Weighted cluster bounds for the depleted Kondo model on the dice lattice at n = 1

Spin-½ electrons move on an infinite two-dimensional lattice with sites A, B and C in each cell. Each site i of kind B or C also has a localized spin ½, labelled i′. Each cell's bonds, with the far end's cell offset in brackets, are A–B, B–A(1,0), C–A(1,0), B–A(0,1), C–A(0,1), C–A(1,1). Coordination numbers are 6 for A, and 3 for B and C.

  H = −Σ_bonds t T_ij + Σ_sites J_K S_i·S_i′,

with T_ij = Σ_σ (c†_iσ c_jσ + h.c.) and S_i the spin at i. Here t = 1; J_K = 0 on A; J_K = 1.5 on B and C. There is n = 1 electron per site, and e is the ground-state energy per site. How well do clusters of 2 to 6 sites, and stars, bound e from below?

Bounds are rounded outwards (lower ones down, upper ones up), and levels are rounded down unless marked “about”. Gaps and percentages come from the printed numbers.

Single bonds. Sharing each site's terms equally among its bonds writes H as a sum of two-site operators h.
  6 per cell (1 = A, 2 = B): h = −T_12 + 0.5 S_2·S_2′. With N = 0 to 4 electrons the lowest levels are 0, −0.1875 − 0.0625√265 ≥ −1.2050, −2.0134, −0.1875 − 0.0625√265 ≥ −1.2050 and 0.
The minima add, so e ≥ 6 × (−2.0134)/3 = −4.0268.

Stars. Give each site its own terms and half of each of its bonds. Its neighbours then enter through a single orbital 2, with hopping ½√(Σt²).
  A: Σt² = 6 × 1², so h = −√1.5 T_12, with lowest levels 0, −0.5√6 ≥ −1.2248, −√6 ≥ −2.4495, −0.5√6 ≥ −1.2248 and 0 for N = 0 to 4.
  B and C: Σt² = 3 × 1², so h = −√0.75 T_12 + 1.5 S_1·S_1′, with lowest levels 0, −0.5625 − 0.0625√273 ≥ −1.5952, −1.9215, −0.5625 − 0.0625√273 ≥ −1.5952 and 0 for N = 0 to 4.
So e ≥ [−2.4495 + 2 × (−1.9215)]/3 = −2.0975.

Upper bounds come from trial states. Uncorrelated sites, filled at random so as to minimize just the on-site terms, have energy −0.75. A Fermi sea among frozen local spins (a net spin of 0.17 per site) gives e ≤ −1.6165. Separate strips holding 7/9 of the bonds, in matrix-product states of bond dimension 120, give e ≤ −1.6435. A gap is the distance from a lower bound to −1.6435, relative to the energy −0.75 + 1.6435 = 0.8935 gained over the uncorrelated sites.

Anderson's clusters. Averaging a ground state over the lattice's symmetries keeps its energy and gives equivalent terms equal means. The equivalent sites are B ~ C. So if a cluster operator h has the same total coefficient, for each type of term, as one cell of H, then 3e = ⟨h⟩, which is at least the lowest level λ of h over all sectors of particle number and Sᶻ. Particle–hole symmetry makes a chemical potential unnecessary. A cluster's means refer to the lowest state of h, or to a mixture if there are several. The table gives the lower bound on e when each total is shared equally, and when the shares are optimized. Sites are named by position, so B10 is site B of cell (1,0).
row | sites | shape | bonds | largest sector | equal weights | optimized | gap | seconds
(a) | B00 C00 A01 | path | 2 | 28 | −3.1146 | −3.1146 | 165% | <0.1
(b) | A00 B00 A01 | path | 2 | 18 | −2.8683 | −2.8683 | 137% | <0.1
(c) | B00 C00 A01 A10 | 4-ring | 4 | 104 | −2.3000 | −2.3000 | 73% | <0.1
(d) | A00 B00 A01 A10 | star | 3 | 52 | −2.3604 | −2.3604 | 80% | <0.1
(e) | B00 C00 A01 B01 A10 | 4-ring, one dangling site | 5 | 650 | −2.4604 | −2.3000 | 73% | 0.5
(f) | A00 B00 C00 A01 A10 | 4-ring, one dangling site | 5 | 325 | −2.3112 | −2.2070 | 63% | 0.2
(g) | B00 C00 A01 B01 A10 A11 | two 4-rings | 7 | 2136 | −2.2742 | −2.1847 | 61% | 1
(h) | A00 B00 C00 A01 A10 A11 | 4-ring, two dangling sites | 6 | 1250 | −2.2215 | −2.1392 | 55% | 0.6
With equal weights (e) and (f) each lose to some smaller cluster. Optimized, (f) with 5 sites beats every equal-weight row. At equal size, optimized (h) beats (g) despite having fewer bonds. No row reaches the star bound.

Number the sites as listed, from 1. Row (e) has bonds 13 15 23 25 34. Its optimized weights round to
  h = −3(T_13 + T_23)/2 − 3(T_15 + T_25)/2 + 3(S_1·S_1′ + S_2·S_2′)/2.
With 0, 1, 2, … electrons the lowest levels are about 0.00, −3.47, −6.22, −6.900, −6.900, −6.900, −6.900, −6.900, −6.22, −3.47, 0.00. The proved minimum gives e ≥ −6.9000/3 = −2.3000.

Row (f) has bonds 12 24 25 34 35. Its optimized weights round to
  h = −0.66 T_12 − 3.2(T_24 + T_25)/2 − 2.14(T_34 + T_35)/2 + 2.08 S_2·S_2′ + 0.92 S_3·S_3′.
The levels are about 0.00, −3.50, −5.79, −6.53, −6.621, −6.621, −6.621, −6.53, −5.79, −3.50, 0.00. The proved minimum gives e ≥ −6.6210/3 = −2.2070.

Row (g) has bonds 13 15 23 25 26 34 46. Its optimized weights round to
  h = −1.26(T_13 + T_34)/2 − 1.17(T_15 + T_46)/2 − 1.56 T_23 − 2.01(T_25 + T_26)/2 + 1.24(S_1·S_1′ + S_4·S_4′)/2 + 1.76 S_2·S_2′.
The levels are about 0.00, −3.01, −4.86, −5.71, −6.25, −6.528, −6.554, −6.528, −6.25, −5.71, −4.86, −3.01, 0.00. The proved minimum gives e ≥ −6.5540/3 ≥ −2.1847.

Row (h) has bonds 12 24 25 34 35 36. In its certificate, h is the sum over rows of the coefficient times the average of the operators.
operators | equal share | mean at equal shares (uncertified) | optimized coefficient, rounded
T_ij, total −6:
  T_12, T_36 | 1/3 | 1.36 | −1.05
  T_24, T_25, T_34, T_35 | 2/3 | 0.87 | −4.95
The terms that leave no choice add 3(S_2·S_2′ + S_3·S_3′)/2.
The levels are about 0.00, −3.02, −5.36, −6.24, −6.417, −6.417, −6.417, −6.417, −6.417, −6.24, −5.36, −3.02, 0.00. The proved minimum gives e ≥ −6.4175/3 ≥ −2.1392. Equal weights let ⟨T_12⟩ exceed ⟨T_24⟩ by 0.49, and the optimum brings both to about 0.95.

Reweighting (h) gains 0.0823, or 14% of its gap at equal weights.

The gap 0.4957 of (h) splits among the terms of H by the difference of their uncertified means:
term | coefficient per site | mean in the bound | in the best trial state | part of the gap
T_ij | −2 | 0.9546 | 0.6125 | 0.6842
S_i·S_i′ on B and C | 1 | −0.2300 | −0.4186 | −0.1886
These approximate parts add up to 0.4956.

Result: −2.0975 ≤ e ≤ −1.6435, a gap of 51%. The lower bound comes from the stars, as worked above. The best mean-field energy found, −1.6165, is too high by 0.0270 to 0.4810.